Density-matrix bounds for dicyanoacetylene (C₄N₂) as the C1–N1 bond stretches, (6e, 6o)

The model geometry is linear, with these bond lengths in Å: C1–N1, C4–N2 1.15; C1–C2, C3–C4 1.36; C2–C3 1.22. From there C1–N1 is set to r = 1, 1.15, 1.4, 1.7, 2, 2.3 and 2.9 Å, the pieces moving rigidly. At each point H is the Coulomb Hamiltonian of 6 electrons in the 6 natural orbitals of a ¹A₁ CASSCF/6-31G solution, with 16 inner orbitals (12 a₁, 2 b₁, 2 b₂) kept full. This finite model is defined by its integrals in double precision, and its lower bounds say nothing about the continuum.

Orbitals at 1.15 Å (C2v labels; main atomic weights):
1 (a₁): σ(C1–N1); N1 2p 59%, C1 2p 21%
2 (b₁), 3 (b₂): π(C1–N1); N1 2p 51%, C1 2p 46%
4 (b₁), 5 (b₂): π*(C1–N1); N1 2p 48%, C1 2p 47%
6 (a₁): σ*(C1–N1); C1 2s 40%, N1 2p 24%, N1 2s 17%

E(r) is H's lowest singlet eigenvalue, in millihartree (mEh) from −260.154 hartree. The correlation energy will mean its depth below the restricted Hartree–Fock solution of H that is reached from Φ, the closed-shell determinant of these orbitals with most weight in that state. How do the lower bounds hold up along this path, and do MP2 or coupled cluster fall below them?

Energy bounds are rounded outwards (lower ones down, upper ones up), and MP2, CCSD and CCSD(T) energies towards E. The bounds' gaps, and the percentages that follow, come from the printed numbers.

⟨H⟩ is linear in the one- and two-electron density matrices (the moments), so its minimum under conditions that every state obeys is a lower bound, here certified in interval arithmetic. The minimizing moments are called the optimum. With annihilators a, occupations n = a†a and their total N, ⟨B†B⟩ ≥ 0 for any linear combination B of monomials aa (D), a†a† (Q) or a†a (G). For aaa (T1) or a†aa (T2), the three-electron terms cancel in ⟨B†B + BB†⟩ ≥ 0. The moments are spin-invariant, and obey the sum rules ⟨X(N − 6)⟩ = ⟨XS_z⟩ = 0 for X = 1 or a†a.

Full CI gives the trial state Ψ (¹A₁), which is numerically exact, so the gaps below are the lower bounds' own slack.
r | natural occupations | weight of Φ | correlation energy | E ≤
1 Å | 1.99 1.96 1.96 0.04 0.04 0.01 | 0.95 | 103 | −26.729
1.15 Å | 1.98 1.94 1.94 0.06 0.06 0.02 | 0.93 | 129 | −128.696
1.4 Å | 1.96 1.88 1.88 0.12 0.12 0.04 | 0.87 | 181 | −77.26
1.7 Å | 1.89 1.73 1.73 0.27 0.27 0.11 | 0.71 | 240 | 41.10
2 Å | 1.74 1.44 1.44 0.56 0.56 0.26 | 0.44 | 269 | 117.16
2.3 Å | 1.50 1.20 1.20 0.80 0.80 0.50 | 0.22 | 314 | 149.167
2.9 Å | 1.18 1.05 1.05 0.95 0.95 0.82 | 0.10 | 364 | 163.034

Lower bounds, with each gap as a share of the correlation energy:
r | DQ | DQG | DQG+T1 | DQG+T1+T2
1 Å | −466 (426%) | −29.48 (2.7%) | −28.78 (2.0%) | −27.186 (0.44%)
1.15 Å | −725 (462%) | −133.14 (3.4%) | −132.05 (2.6%) | −129.555 (0.67%)
1.4 Å | −987 (503%) | −86.70 (5.2%) | −84.01 (3.7%) | −79.35 (1.2%)
1.7 Å | −1228 (529%) | 24.64 (6.9%) | 30.48 (4.4%) | 36.92 (1.7%)
2 Å | −1435 (577%) | 99.43 (6.6%) | 108.31 (3.3%) | 113.43 (1.4%)
2.3 Å | −1620 (563%) | 137.19 (3.8%) | 145.92 (1.0%) | 148.106 (0.34%)
2.9 Å | −1880 (561%) | 160.71 (0.64%) | 162.963 (0.020%) | 163.008 (0.0071%)
mean seconds | 0.03 | 0.06 | 0.1 | 0.3

Next is the DQG optimum, uncertified. An eigenvalue is the least value of a condition's mean square over B with coefficients of norm 1 (– if above −10⁻⁵).
r | DQG gap | largest difference from Ψ's occupations | T1 eigenvalue | T2 eigenvalue | gap closed by T1
1 Å | 2.751 | 0.0030 | −0.0013 | −0.0017 | 25%
1.15 Å | 4.444 | 0.0062 | −0.0016 | −0.0023 | 25%
1.4 Å | 9.44 | 0.017 | −0.0046 | −0.0091 | 28%
1.7 Å | 16.46 | 0.0056 | −0.020 | −0.031 | 35%
2 Å | 17.73 | 0.026 | −0.050 | −0.057 | 50%
2.3 Å | 11.977 | 0.074 | −0.077 | −0.081 | 73%
2.9 Å | 2.324 | 0.052 | −0.074 | −0.086 | 97%

At 1.15 Å, Ψ has the leading weights |222000⟩ 0.930, |211110⟩ 0.020, |202200⟩ 0.016 (digits are occupations of that point's natural orbitals, in order). The DQG optimum violates T1, for example on orbitals 1 [σ(C1–N1)], 2 [π(C1–N1)], 4 [π*(C1–N1)] and 6 [σ*(C1–N1)]. Take B₁ = a₆↓a₄↑a₁↑ and B₂ = a₄↓a₄↑a₂↑ (braces are anticommutators).
rounded mean of | Ψ | DQG
{B₁†, B₁} = n₁↑n₄↑n₆↓ + (1−n₁↑)(1−n₄↑)(1−n₆↓) = 1 − n₁↑ − n₄↑ − n₆↓ + n₁↑n₄↑ + n₁↑n₆↓ + n₄↑n₆↓ | 0.0076 | 0.0075
{B₂†, B₂} = n₂↑n₄↑n₄↓ + (1−n₂↑)(1−n₄↑)(1−n₄↓) | 0.0009 | −0.0002
{B₁†, B₂} = [n₄↑ + (1−n₄↑)]a†₁↑a†₆↓a₄↓a₂↑ = a†₁↑a†₆↓a₄↓a₂↑ | 0.0012 | 0.0021
The last column's −0.0002 for B₂ is already impossible, and the cross term makes it worse. For B = B₁ − 3B₂, ⟨B†B + BB†⟩ = 0.0075 − 9×0.0002 − 6×0.0021 = −0.0069, against 0.0085 in Ψ. Alone, this 2×2 block gains next to nothing.

That optimum also violates T2, for example on orbitals 1 [σ(C1–N1)], 3 [π(C1–N1)], 4, 5 [π*(C1–N1)] and 6 [σ*(C1–N1)]. Take B₁ = a†₄↓a₅↑a₃↑ and B₂ = a†₄↓a₆↑a₁↑.
rounded mean of | Ψ | DQG
{B₁†, B₁} = n₃↑(1−n₄↓)n₅↑ + (1−n₃↑)n₄↓(1−n₅↑) = n₄↓ − n₃↑n₄↓ + n₃↑n₅↑ − n₄↓n₅↑ | 0.0011 | 0.0003
{B₂†, B₂} = n₁↑(1−n₄↓)n₆↑ + (1−n₁↑)n₄↓(1−n₆↑) | 0.0009 | 0.0003
{B₁†, B₂} = [(1−n₄↓) + n₄↓]a†₃↑a†₅↑a₆↑a₁↑ = a†₃↑a†₅↑a₆↑a₁↑ | −0.0005 | −0.0008
In the last column the cross term's size exceeds the Cauchy–Schwarz limit √(0.0003×0.0003) = 0.0003. For B = B₁ + B₂, ⟨B†B + BB†⟩ = 0.0003 + 0.0003 − 2×0.0008 = −0.0010, against 0.0010 in Ψ. Alone, this 2×2 block gains next to nothing.

At 2 Å, where the DQG gap is largest in mEh, Ψ has the leading weights |222000⟩ 0.442, |211110⟩ 0.111, |220020⟩ 0.108. The DQG optimum violates T1, for example on orbitals 1 [σ(C1–N1)], 2, 3 [π(C1–N1)], 4, 5 [π*(C1–N1)] and 6 [σ*(C1–N1)]. Take B₁ = a₆↓a₅↑a₄↑, B₂ = a₄↓a₃↑a₁↑ and B₃ = a₆↓a₃↑a₂↑, with {B₁†, B₂} = 0.
rounded mean of | Ψ | DQG
{B₁†, B₁} = n₄↑n₅↑n₆↓ + (1−n₄↑)(1−n₅↑)(1−n₆↓) = 1 − n₄↑ − n₅↑ − n₆↓ + n₄↑n₅↑ + n₄↑n₆↓ + n₅↑n₆↓ | 0.518 | 0.488
{B₂†, B₂} = n₁↑n₃↑n₄↓ + (1−n₁↑)(1−n₃↑)(1−n₄↓) | 0.182 | 0.225
{B₃†, B₃} = n₂↑n₃↑n₆↓ + (1−n₂↑)(1−n₃↑)(1−n₆↓) | 0.101 | 0.021
{B₁†, B₃} = [n₆↓ + (1−n₆↓)]a†₄↑a†₅↑a₃↑a₂↑ = a†₄↑a†₅↑a₃↑a₂↑ | 0.063 | 0.099
{B₂†, B₃} = [n₃↑ + (1−n₃↑)]a†₁↑a†₄↓a₆↓a₂↑ = a†₁↑a†₄↓a₆↓a₂↑ | 0.100 | 0.081
For B = B₁ + B₂ − 3B₃, the last column gives ⟨B†B + BB†⟩ = 0.488 + 0.225 + 9×0.021 − 6×0.099 − 6×0.081 = −0.178, against 0.631 in Ψ. Alone, this 3×3 block gives E ≥ 99.69, closing 1.5% of the gap.

That optimum also violates T2, for example on orbitals 2, 3 [π(C1–N1)], 4, 5 [π*(C1–N1)] and 6 [σ*(C1–N1)]. Take B₁ = a†₆↓a₃↑a₂↑ and B₂ = a†₆↓a₅↑a₄↑.
rounded mean of | Ψ | DQG
{B₁†, B₁} = n₂↑n₃↑(1−n₆↓) + (1−n₂↑)(1−n₃↑)n₆↓ = n₆↓ + n₂↑n₃↑ − n₂↑n₆↓ − n₃↑n₆↓ | 0.483 | 0.481
{B₂†, B₂} = n₄↑n₅↑(1−n₆↓) + (1−n₄↑)(1−n₅↑)n₆↓ | 0.067 | 0.006
{B₁†, B₂} = [(1−n₆↓) + n₆↓]a†₂↑a†₃↑a₅↑a₄↑ = a†₂↑a†₃↑a₅↑a₄↑ | 0.063 | 0.099
In the last column the cross term's size exceeds the Cauchy–Schwarz limit √(0.481×0.006) = 0.054. For B = B₁ − 4B₂, ⟨B†B + BB†⟩ = 0.481 + 16×0.006 − 8×0.099 = −0.215, against 1.051 in Ψ. Alone, this 2×2 block gives E ≥ 99.53, closing 0.6% of the gap.

At 2.9 Å, Ψ has the leading weights |211110⟩ 0.108, |222000⟩ 0.095, |112101⟩ 0.084. The DQG optimum violates T1, for example on orbitals 3 [π(C1–N1)] and 4, 5 [π*(C1–N1)]. Take B₁ = a₄↑a₃↓a₃↑ and B₂ = a₅↓a₅↑a₄↑.
rounded mean of | Ψ | DQG
{B₁†, B₁} = n₃↑n₃↓n₄↑ + (1−n₃↑)(1−n₃↓)(1−n₄↑) = 1 − n₃↑ − n₃↓ − n₄↑ + n₃↑n₃↓ + n₃↑n₄↑ + n₃↓n₄↑ | 0.334 | 0.448
{B₂†, B₂} = n₄↑n₅↑n₅↓ + (1−n₄↑)(1−n₅↑)(1−n₅↓) | 0.338 | 0.174
{B₁†, B₂} = [n₄↑ + (1−n₄↑)]a†₃↑a†₃↓a₅↓a₅↑ = a†₃↑a†₃↓a₅↓a₅↑ | −0.335 | −0.309
In the last column the cross term's size exceeds the Cauchy–Schwarz limit √(0.448×0.174) = 0.279. For B = B₁ + 2B₂, ⟨B†B + BB†⟩ = 0.448 + 4×0.174 − 4×0.309 = −0.092, against 0.346 in Ψ. Alone, this 2×2 block gives E ≥ 160.73, closing 0.9% of the gap.

MP2, CCSD (iterated from the CISD amplitudes) and CCSD(T) are floating-point values for the same H, on the restricted Hartree–Fock solution that Φ relaxes to. A value below a lower bound is marked with the first rung that shows it. Unmarked values lie above E.
r | HOMO–LUMO gap (hartree) | MP2 | CCSD | CCSD(T)
1 Å | 1.00 | −21.8 | −25.91 | −25.97
1.15 Å | 0.81 | −127.69 | −126.96 | −127.02
1.4 Å | 0.59 | −91.8 < DQG | −72.5 | −72.5
1.7 Å | 0.42 | 140.5 | 50.5 | 21.1 < DQG
2 Å | 0.34 | 290.5 | 142.9 | −42.4 < DQG
2.3 Å | 0.25 | 338.4 | 207.1 | 78.0 < DQG
2.9 Å | 0.18 | 380.0 | 282.6 | 282.3
MP2 is below this H's exact energy at 1.4 Å, by at least −79.35 − (−91.8) = 12.45 mEh (6.9% of the correlation energy). CCSD(T) is below this H's exact energy at 1.7 Å, 2 Å and 2.3 Å, at 2 Å by at least 113.43 − (−42.4) = 155.83 mEh (58% of the correlation energy).

One point's lower bound and another's upper bound enclose E(2.9 Å) − E(1.15 Å), which the trial energies put at 291.73.
conditions | at least | at most | width over that
DQG | 160.71 − (−128.696) = 289.406 | 163.034 − (−133.14) = 296.174 | 2.3%
DQG+T1 | 162.963 − (−128.696) = 291.659 | 163.034 − (−132.05) = 295.084 | 1.2%
DQG+T1+T2 | 163.008 − (−128.696) = 291.704 | 163.034 − (−129.555) = 292.589 | 0.30%
DQG proves that 1.15 Å is the lowest of these points in this orbital space, whereas DQ cannot rule out 1 Å, 1.4 Å, 1.7 Å, 2 Å, 2.3 Å or 2.9 Å.